The lowest energy per electron in the attractive Hubbard model on the two-leg ladder

Spin-½ electrons move on an infinite one-dimensional lattice with sites A and B in each cell. Each cell's bonds, with the far end's cell offset in brackets, are of two types:
  α (legs): A–A(1), B–B(1), with t = 1
  β (rungs): A–B, with t = 0.5
Each site has three bonds.

  H = −Σ_bonds t T_ij + Σ_sites U d_i,

with T_ij = Σ_σ (c†_iσ c_jσ + h.c.), n_i = n_i↑ + n_i↓ and d_i = n_i↑ n_i↓. Here U = −3. What is the least x = x_c for which H + xN ≥ 0 at every electron number N? Then −x_c is the infimum of the energy per electron.

Bounds are rounded outwards (lower ones down, upper ones up), and Lanczos's values of Δ up. Percentages come from the printed bounds.

A lower bound on x_c. A pair of energy Δ shows that x_c ≥ −Δ/2. At wave number k the one-electron levels solve ε² + (4 cos k)ε + 1.75 + 2 cos 2k = 0. Apply c†_A↑ c†_A↓ + c†_B↑ c†_B↓, summed over the cells R with phase exp(ikR) at k = 0, to the empty lattice. Lanczos's recursion from this state has the diagonal elements −3, 0, 0, 0, 0 and squared couplings 9, 64/9, 71/9, 396/71. Two vectors give Δ = −1.5 − √(2.25 + 9) ≤ −4.8541, and further ones −5.2847, −5.4500 and −5.5002.
A larger basis has every configuration, up to translation, that H reaches in a few steps from a pair within one site. With 96 of them, the lowest Δ is about −5.525 at k = 0, −5.408 at π/6, −5.074 at π/3, −4.572 at π/2, −3.996 at 2π/3, −3.504 at 5π/6 and −3.303 at π. At k = 0 the proved bounds are:
steps | configurations | x_c is at least
1 | 8 | 2.4270
2 | 16 | 2.6564
3 | 24 | 2.7273
4 | 32 | 2.7502
6 | 48 | 2.7609
9 | 72 | 2.7624
Going on to 96 configurations adds nothing at this precision.
One electron at k = 0 has energy at most −2.5000, so x_c ≥ 2.5, which is no better.

An upper bound. Spread the terms of one cell of H + xN over equivalent places in a cluster operator h, or in several (I, II, …). The whole is then a positive sum of symmetric copies of these, so if the empty state is lowest in each, it is an exact ground state. The table has the least x for which this was proved, with each type of term's total shared equally and with the shares optimized. In equal sharing, each of several clusters counts once for every symmetric copy that it has per cell. All sites are equivalent. Sites are named by position, so B1 is site B of cell 1.
row | sites | bonds | equal weights | optimized | excess over 2.7624 | seconds
(a) | A0 A1; A0 B0 | 1α; 1β | 3.843 | 3.361 | 22% | <0.1
(b) | A0 B0 A1 | 1α 1β | 3.903 | 3.158 | 14% | <0.1
(c) | A0 B0 A1 B1 | 2α 2β | 3.107 | 3.107 | 12% | <0.1
(d) | A0 A1 B1 A2 | 2α 1β | 3.662 | 3.032 | 9.8% | <0.1
(e) | A0 B0 A1 B1 A2 | 3α 2β | 3.232 | 2.980 | 7.9% | 0.2
(f) | A0 B0 A1 B1 A2 B2 | 4α 3β | 3.108 | 2.941 | 6.5% | 0.2
(g) | A0 B0 A1 B1 A2 B2 A3 | 5α 3β | 3.138 | 2.894 | 4.8% | 2
(h) | A0 B0 A1 B1 A2 B2 A3 B3 | 6α 4β | 3.076 | 2.865 | 3.7% | 3

Row (a), with sites numbered from 1 as listed, has bonds α 12 in I and β 12 in II. At x = 3.37, take
  h on I = −2 T_12 − 4.8(d_1 + d_2)/2 + 5.389(n_1 + n_2)/2.
  h on II = −0.5 T_12 − 1.2(d_1 + d_2)/2 + 1.351(n_1 + n_2)/2.
With 1, 2, … electrons the lowest levels are all positive: about 0.69, 0.01, 3.68, 5.98 on I; 0.18, 0.007, 0.93, 1.50 on II. So x_c ≤ 3.37. The table's 3.361 has a separate certificate, not shown, with less rounded coefficients.

Row (b) has bonds α 13, β 12. At x = 3.16, take
  h = −2 T_13 − 0.5 T_12 − 4.094 d_1 + 0.314 d_2 − 2.22 d_3 + 3.706 n_1 + 0.121 n_2 + 2.493 n_3.
The levels are all positive: about 0.002, 0.004, 0.30, 0.78, 4.60, 6.64. So x_c ≤ 3.16. The table's 3.158 has a separate certificate.

Row (e) has bonds α 13 24 35, β 12 34. At x = 2.98, take
  h = −1.101 T_13 − 0.008 T_24 − 0.891 T_35 − 0.155 T_12 − 0.345 T_34 − 1.438 d_1 + 0.106 d_2 − 3.618 d_3 − 0.287 d_4 − 0.763 d_5 + 1.48 n_1 + 0.03 n_2 + 3.206 n_3 + 0.312 n_4 + 0.932 n_5.
The levels are all positive: about 0.0002, 0.0004, 0.05, 0.17, 0.46, 0.60, 1.46, 1.78, 4.59, 5.92. So x_c ≤ 2.98.

Row (f) has bonds α 13 24 35 46, β 12 34 56. At x = 2.95, take
  h = −2(T_13 + T_24 + T_35 + T_46)/4 − 0.065(T_12 + T_56)/2 − 0.435 T_34 − 1.645(d_1 + d_2 + d_5 + d_6)/4 − 4.355(d_3 + d_4)/2 + 2.116(n_1 + n_2 + n_5 + n_6)/4 + 3.784(n_3 + n_4)/2.
The levels are all positive: about 0.12, 0.007, 0.22, 0.25, 0.63, 0.81, 1.20, 1.40, 2.63, 3.33, 4.94, 5.80. So x_c ≤ 2.95. The table's 2.941 has a separate certificate.

Row (h) is best, and equal weights reach only 3.076. Result: 2.7624 ≤ x_c ≤ 2.865. So no larger complex can lie more than 0.1026 per electron below the best of the trial states. The upper bound comes from row (h), by a separate certificate that is not shown.